Certifying the spin gap of a seven-site cluster with nine bonds in the Hubbard model

The seven sites have one orbital each, and the nine bonds are 1–2–3–4–5, 6–7, 1–7, 2–4, 2–5 and 2–6. The Hamiltonian is H = −t Σ hᵢⱼ + U Σ nᵢ↑nᵢ↓, where hᵢⱼ = Σσ (c†ᵢσ cⱼσ + h.c.) hops along a bond. Here t = 1 and U = 4, so energies are in units of t.

For four electrons in this finite lattice model, E(S) is the lowest energy with total spin S. Which spin lies lowest, and by how much?

Bounds are rounded outwards (lower ones down, upper ones up). Gaps and percentages come from the rounded numbers.

The one-electron levels are −2.895, −1.414, 0 (twice), 0.603, 1.414 and 2.292, so four free electrons close a shell below a gap of 1.414.

S | multiplets | free electrons | E(S) ≤ (numerical eigenvector)
0 | 196 | −8.62 | −7.070
1 | 210 | −7.20 | −6.264
2 | 35 | −4.31 | −4.309

The trial states suggest Δ = E(1) − E(0) ≈ 0.806, but a positive lower bound on Δ needs a lower bound on E(1) above −7.070. We minimize ⟨H⟩ over moments for which ⟨A†B⟩ is a positive semidefinite matrix, and verify the dual solution in interval arithmetic. The sector enters as ⟨A†Z⟩ = 0 for Z = Σnᵢ − 4 and the total Sᶻ − S and S⁺, which annihilate a multiplet's top state. Operators that lead to an impossible sector are set to annihilate the state. Moments are averaged over the four permutations of the sites that preserve H. Rung 0 draws A and B from 1, cᵢσ, nᵢ, nᵢ↑nᵢ↓, cᵢ↑cᵢ↓ and the spins Sᵢ, and each later rung adds a family, all together with adjoints, spin-rotated images and i ↔ j.

rung | added | moments | seconds | E(0) ≥ | E(1) ≥ | Δ ≥ | Δ ≤
0 | – | 92 and 165 | 0.09 | −8.619 | −7.205 | −0.135 | 2.355
1 | nᵢ↓cᵢ↑ on the 7 sites | 126 and 233 | 0.09 | −7.280 | −6.488 | 0.582 | 1.016
2 | Sᶻᵢcⱼ↑ + S⁻ᵢcⱼ↓ on the 9 bonds | 250 and 503 | 0.4 | −7.121 | −6.344 | 0.726 | 0.857
3 | Sᶻᵢcₖ↑ + S⁻ᵢcₖ↓ on the 9 pairs i, k two bonds apart | 408 and 882 | 0.8 | −7.094 | −6.296 | 0.774 | 0.830
4 | c†c and cc on all 21 pairs (the D, Q and G conditions) | 584 and 1330 | 3.6 | −7.080 | −6.265 | 0.805 | 0.816
5 | nᵢcⱼ↑ on the 9 bonds | 758 and 1707 | 5.2 | −7.076 | −6.265 | 0.805 | 0.812

Rung 1 is the first to prove Δ > 0, and the last bracket is 0.87% as wide as the expected gap. For the other spins, a certified diagonalization gives E(2) ≥ −4.310. So the ground state is a singlet, and these bounds put every other spin at least 0.805 higher. Here the sectors are small enough for verified Cholesky factorizations of H − E. With the numerical eigenvectors they give −7.0709 ≤ E(0) ≤ −7.0708 and −6.2644 ≤ E(1) ≤ −6.2643, so 0.8064 ≤ Δ ≤ 0.8066. The differences of each rung's two lower bounds, 0.792, 0.777, 0.798, 0.815 and 0.811 from rung 1 on, are only estimates. At rung 5, a rotation-invariant mixture with only ⟨S²⟩ ≥ 2 has 758 moments and gives E(1) ≥ −6.354, a loss of 0.089. Keeping Sᶻ = 1 but dropping the condition on S⁺ gives −6.265, with no loss at these digits.

Some uncertified moments at rung 5, beside the symmetry-averaged trial states', are:

moment | S = 0, optimum | S = 0, trial | S = 1, optimum | S = 1, trial
⟨Sᶻ₁⟩ | 0.000 | 0.000 | 0.365 | 0.365
⟨Sᶻ₂⟩ | 0.000 | 0.000 | −0.008 | −0.008
⟨Sᶻ₃⟩ | 0.000 | 0.000 | 0.013 | 0.013
⟨Sᶻ₄⟩ | 0.000 | 0.000 | 0.028 | 0.027
⟨Sᶻ₇⟩ | 0.000 | 0.000 | 0.225 | 0.225
⟨h₁₂⟩ | 0.617 | 0.614 | 0.430 | 0.430
⟨h₁₇⟩ | 1.093 | 1.095 | 0.674 | 0.674
⟨h₂₃⟩ | 0.823 | 0.824 | 0.893 | 0.893
⟨h₂₄⟩ | 0.930 | 0.932 | 1.032 | 1.032
⟨h₃₄⟩ | 0.995 | 0.997 | 0.905 | 0.905
electrons per orbital at −1.414 | 1.827 | 1.831 | 1.030 | 1.030
electrons per orbital at 0.000 | 0.069 | 0.068 | 0.512 | 0.512
electrons per orbital at 0.603 | 0.058 | 0.057 | 0.028 | 0.028
electrons per orbital at 1.414 | 0.034 | 0.035 | 0.019 | 0.019

For other values of U the first rungs give these lower bounds on Δ.

U | E(0) ≤ | E(1) ≤ | difference | rung 1 | rung 2 | rung 3 | rung 4 | rung 5
−8 | −18.538 | −12.988 | 5.550 | 4.587 | 4.902 | 5.097 | 5.543 | 5.544
−2 | −10.170 | −8.238 | 1.932 | 1.752 | 1.826 | 1.871 | 1.931 | 1.931
1 | −8.077 | −6.878 | 1.199 | 1.166 | 1.185 | 1.193 | 1.198 | 1.198
2 | −7.657 | −6.624 | 1.033 | 0.938 | 0.996 | 1.020 | 1.032 | 1.032
8 | −6.444 | −5.866 | 0.578 | 0.168 | 0.449 | 0.515 | 0.576 | 0.576
16 | −5.948 | −5.537 | 0.411 | −0.192 | 0.244 | 0.315 | 0.408 | 0.410